A ground-state bootstrap for a spin-½ chain of period two with XIX, ZZ and Z terms

Each cell n ∈ ℤ has two spins ½, with Pauli matrices (Xₙ, Yₙ, Zₙ) and (X′ₙ, Y′ₙ, Z′ₙ), and

H = Σₙ [XₙXₙ₊₁ − 2 Z′ₙZₙ₊₁ + 0.5 Zₙ].

Without a trial state, bound ⟨Z′ₙZₙ₊₁⟩ and the energy per cell, e, in every translation-invariant ground state.

Bounds are rounded outwards (lower ones down, upper ones up). Widths and percentages come from the printed bounds.

A ground state is stationary and no local operator A can lower its energy, so ⟨[H, A]⟩ = 0 and ⟨A†[H, A]⟩ ≥ 0. For example,

[H, Xₙ] = 2i(0.5Yₙ − 2Z′ₙ₋₁Yₙ),
[H, Zₙ] = 2i(−Xₙ₋₁Yₙ − YₙXₙ₊₁),
[H, X′ₙ] = 2i(−2Y′ₙZₙ₊₁),
[H, Z′ₙ] = 0.

A semidefinite program over locally translation-invariant density matrices on five spins (ordered 1, 1′, 2, …) gives only ⟨Z′ₙZₙ₊₁⟩ ≥ −1. Each line adds one equation, or the real part of one inequality, rescaled and with its strings translated to the origin. It was picked for its gain and brevity, from up to 12 violated ones tried at that step. Its value at the previous optimum and the program's new bound follow. Any last steps that gained almost nothing are left out.
- A = X′₁ + iY′₁Z₂: ⟨2Z′₁Z₂ − X₁X₂⟩ ≥ 2 (was −2.00), and now ⟨Z′ₙZₙ₊₁⟩ ≥ 0.666.
- A = X₁Z′₁Y₂: ⟨2Z′₁Z₂ + 4X₁X₂ − X₁Z′₁X₂ + Y₁Z′₁Y₂ − 4Z′₁Y₂Z′₂Y₃ + 2X₁Z′₁Z₂X₃⟩ = 0 (was −2.00), and now ⟨Z′ₙZₙ₊₁⟩ ≥ 0.722.
- A = X′₁X₂ − iY′₁X₂: ⟨Z₁ + Z′₁Z₂⟩ ≤ 0 (was 1.45), and now ⟨Z′ₙZₙ₊₁⟩ ≥ 0.802.
- A = X₂ + iZ′₁Y₂: ⟨Z₁ − Z′₁ − 4Z′₁Z₂ + 2X₁X₂⟩ ≤ −4 (was −3.80), and now ⟨Z′ₙZₙ₊₁⟩ ≥ 0.814.

Starting afresh from ⟨Z′ₙZₙ₊₁⟩ ≤ 1:
- A = X₁Z′₁Y₂: ⟨2Z′₁Z₂ + 4X₁X₂ − X₁Z′₁X₂ + Y₁Z′₁Y₂ − 4Z′₁Y₂Z′₂Y₃ + 2X₁Z′₁Z₂X₃⟩ = 0 (was 2.00), and now ⟨Z′ₙZₙ₊₁⟩ ≤ 0.974.

Starting afresh from e ≤ 2.620:
- A = X₁X′₁ + iX₁Y′₁ + 2Y₁Y′₁: ⟨7Z₁ − 10Z′₁ − Z₁Z′₁ − 24Z′₁Z₂ + 8X₁X₂ + 8Z₁Z₂ + 8Z′₁Z′₂ − 8Z₁Z′₁Z₂ + 4Z′₁Z₂Z′₂⟩ ≤ −2 (was 69.20), and now e ≤ 1.373.
- A = X′₁ + iY′₁Z₂: ⟨2Z′₁Z₂ − X₁X₂⟩ ≥ 2 (was −1.37), and now e ≤ −1.499.
- A = X′₁X₂ − iY′₁X₂: ⟨Z₁ + Z′₁Z₂⟩ ≤ 0 (was 2.00), and now e ≤ −2.338.

The state may be averaged over complex conjugation and over the Pauli strings that commute with H, which settles many equations. With the remaining ones that fit the window (for single strings A within it), and the inequalities of all A on k adjacent spins, the bounds are as follows. Where a smaller program happened to certify slightly more, the tables keep its bound. Widths are those of e, relative to the estimate |e| ≈ 2.60104 from the trial state below.

spins | k | equations | ⟨Z′ₙZₙ₊₁⟩ | e | width / |e| | time
3 | 1 | 0 | −0.001 to 1 | −2.693 to 0.001 | 104% | 0.06 s
4 | 1 | 0 | −0.001 to 1 | −2.693 to 0.001 | 104% | 0.07 s
5 | 3 | 6 | 0.905 to 0.974 | −2.620 to −2.549 | 2.7% | 0.3 s
6 | 3 | 12 | 0.905 to 0.974 | −2.620 to −2.549 | 2.7% | 0.6 s
7 | 4 | 64 | 0.923 to 0.965 | −2.6058 to −2.549 | 2.2% | 7 s

A matrix-product state of bond dimension 16 has ⟨Z′ₙZₙ₊₁⟩ = 0.9587 and proves e ≤ −2.60104. On seven spins:

conditions | ⟨Z′ₙZₙ₊₁⟩
equations only | −0.965 to 0.965
equations, k = 1 | −0.001 to 0.965
equations, k = 2 | 0.894 to 0.965
equations, k = 3 | 0.923 to 0.965
equations, k = 4 | 0.923 to 0.965
e ≤ −2.60104 only | 0.931 to 0.972
equations, k = 4, e ≤ −2.60104 | 0.9500 to 0.9595

On seven spins positivity alone gives e ≥ −2.6058, and commutators add nothing to these digits. Without a trial state, the best bounds are 0.923 ≤ ⟨Z′ₙZₙ₊₁⟩ ≤ 0.965 and −2.6058 ≤ e ≤ −2.549. They come from the first table's row for seven spins. The programs' certificates are not printed.